Freezing one spin at a time: a lower bound for an acyclic C₁₃H₁₅ anion in the Hubbard model

The neutral parent is C₁₃H₁₅, with the SMILES [CH2]C(=C)C=CC=CC=CC=CC=C. Its 13 carbons, numbered in that order, have one π orbital each, and the 12 bonds are 1–2–3, 4–5–…–13 and 2–4. The Hamiltonian is H = −t Σ hᵢⱼ + U Σ nᵢ↑nᵢ↓, where hᵢⱼ = Σσ (c†ᵢσ cⱼσ + h.c.) hops along a bond. Here t = 1 and U = 4, so energies are in units of t.

We bound E₀, the lowest energy of this finite lattice model with 14 π electrons, from below using only 13×13 matrices.

Bounds are rounded outwards (lower ones down, upper ones up), unless marked “about”. Gaps and percentages come from the printed numbers.

The Hückel levels are ±1.983, ±1.848, ±1.587, ±1.218, ±0.765, ±0.261 and 0, so 14 free electrons close a shell below a gap of 0.261. Minimizing the one-body part and the interaction separately gives about −11.32. From above, the best determinant found, with Sᶻ = 1, gives −2.449 and a matrix-product state of bond dimension 200 gives E₀ ≤ −4.071, a correlation energy of 1.622.

Every multiplet has a state with seven electrons of each spin. Write H = H↑ + H↓, where H↑ has the up spins' one-body terms and half of the interaction. The down electrons don't move in H↑ (a Falicov–Kimball model), so its minimum is found by freezing them on seven atoms, raising those by 2, and filling the lowest seven levels. H↓ has the same minimum. There are 1,716 patterns, in 1,254 symmetry classes, and all were bounded in interval arithmetic in 0.1 s. These are the lowest eight and the highest two. A bond is cut if just one of its ends holds a frozen electron.

frozen on | equivalent patterns | bonds cut | moving electrons there | energy ≥
{2, 5, 7, 9, 11, 12, 13} | 1 | 10 | 1.87 | −2.7158
{2, 5, 7, 9, 10, 11, 13} | 1 | 10 | 1.88 | −2.6769
{2, 5, 7, 8, 9, 11, 13} | 1 | 10 | 1.88 | −2.6699
{2, 5, 6, 7, 9, 11, 13} | 1 | 10 | 1.87 | −2.6626
{2, 4, 5, 6, 8, 10, 12} | 1 | 9 | 1.86 | −2.6611
{2, 5, 7, 9, 10, 11, 12} | 1 | 9 | 1.85 | −2.6503
{2, 5, 6, 7, 8, 10, 12} | 1 | 9 | 1.84 | −2.6476
{2, 5, 7, 8, 9, 10, 12} | 1 | 9 | 1.84 | −2.6469
{1, 2, 3, 10, 11, 12, 13} | 1 | 2 | 2.34 | −1.4598
{1, 2, 3, 4, 5, 12, 13} | 1 | 2 | 2.40 | −1.4119

With {2, 5, 7, 9, 11, 12, 13} frozen, the filled levels are −1.215, −1.053, −0.753, −0.374, −0.054, 0 and 0.733, and the next is 2.034. Before rounding, the filled levels add up to the table's first energy, so E₀ ≥ 2×(−2.7158) = −5.4316. That closes 81% of the distance from −11.32 to the upper bound and leaves 84% of the correlation energy.

Nothing yet makes the frozen and the moving electrons share one density, as the two spins do at Sᶻ = 0 in any multiplet. Adding Σ wᵢ(nᵢ↑ − nᵢ↓) to H↑ and subtracting it from H↓ leaves H unchanged, and keeps the halves mirror images. A moving electron now pays wᵢ and a frozen one −wᵢ. The table gives mean densities per spin and atom for the pattern above, each rounded on its own, and tuned values of w, with w₁ = 0.

equivalent atoms | frozen | moving | trial state | w
1, 3 | 0 | 0.91 | 0.51 | 0
2 | 1 | 0.24 | 0.52 | −0.2
4 | 0 | 0.84 | 0.55 | −0.1
5 | 1 | 0.18 | 0.54 | −0.14
6 | 0 | 0.82 | 0.56 | −0.11
7 | 1 | 0.18 | 0.56 | −0.12
8 | 0 | 0.82 | 0.56 | −0.12
9 | 1 | 0.19 | 0.56 | −0.12
10 | 0 | 0.82 | 0.54 | −0.12
11 | 1 | 0.26 | 0.54 | −0.11
12 | 1 | 0.51 | 0.52 | −0.15
13 | 1 | 0.30 | 0.52 | −0.04

lowest patterns now | bonds cut | filled levels' sum ≥ | Σw over the pattern | energy ≥
{2, 5, 6, 7, 9, 11, 13} | 10 | −3.3021 | −0.84 | −2.4621
{2, 5, 7, 9, 10, 11, 13} | 10 | −3.3086 | −0.85 | −2.4586
{1, 2, 3, 5, 7, 10, 12} | 9 | −3.1867 | −0.73 | −2.4567
{1, 4, 6, 8, 10, 12, 13} | 10 | −3.0966 | −0.64 | −2.4566
{2, 5, 7, 8, 9, 11, 13} | 10 | −3.3042 | −0.85 | −2.4542
{1, 4, 6, 7, 8, 10, 13} | 8 | −3.0638 | −0.61 | −2.4538

So E₀ ≥ 2×(−2.4621) = −4.9242, and the gap shrinks by 37%, to 53% of the correlation energy. For other U and electron numbers N the same steps give:

U | N | a lowest pattern at w = 0 | bonds cut | E₀ ≥ | with tuned w | E₀ ≤ (determinant)
−4 | 14 | {1, 3, 4, 6, 8, 10, 12} | 12 | −36.132 | −35.923 | −33.622
0.5 | 14 | {2, 5, 7, 9, 11, 12, 13} | 10 | −13.675 | −13.512 | −13.388
2 | 14 | {2, 5, 7, 9, 11, 12, 13} | 10 | −9.632 | −9.227 | −8.016
8 | 14 | {2, 5, 7, 8, 9, 10, 12} | 9 | 0.959 | 1.374 | 4.028
16 | 14 | {2, 5, 7, 8, 9, 10, 12} | 9 | 10.671 | 10.984 | 13.156
4 | 12 | {1, 3, 4, 6, 8, 10} | 10 | −9.432 | −8.925 | −6.449
4 | 16 | {2, 5, 6, 7, 8, 9, 10, 12} | 7 | 0.838 | 1.757 | 4.072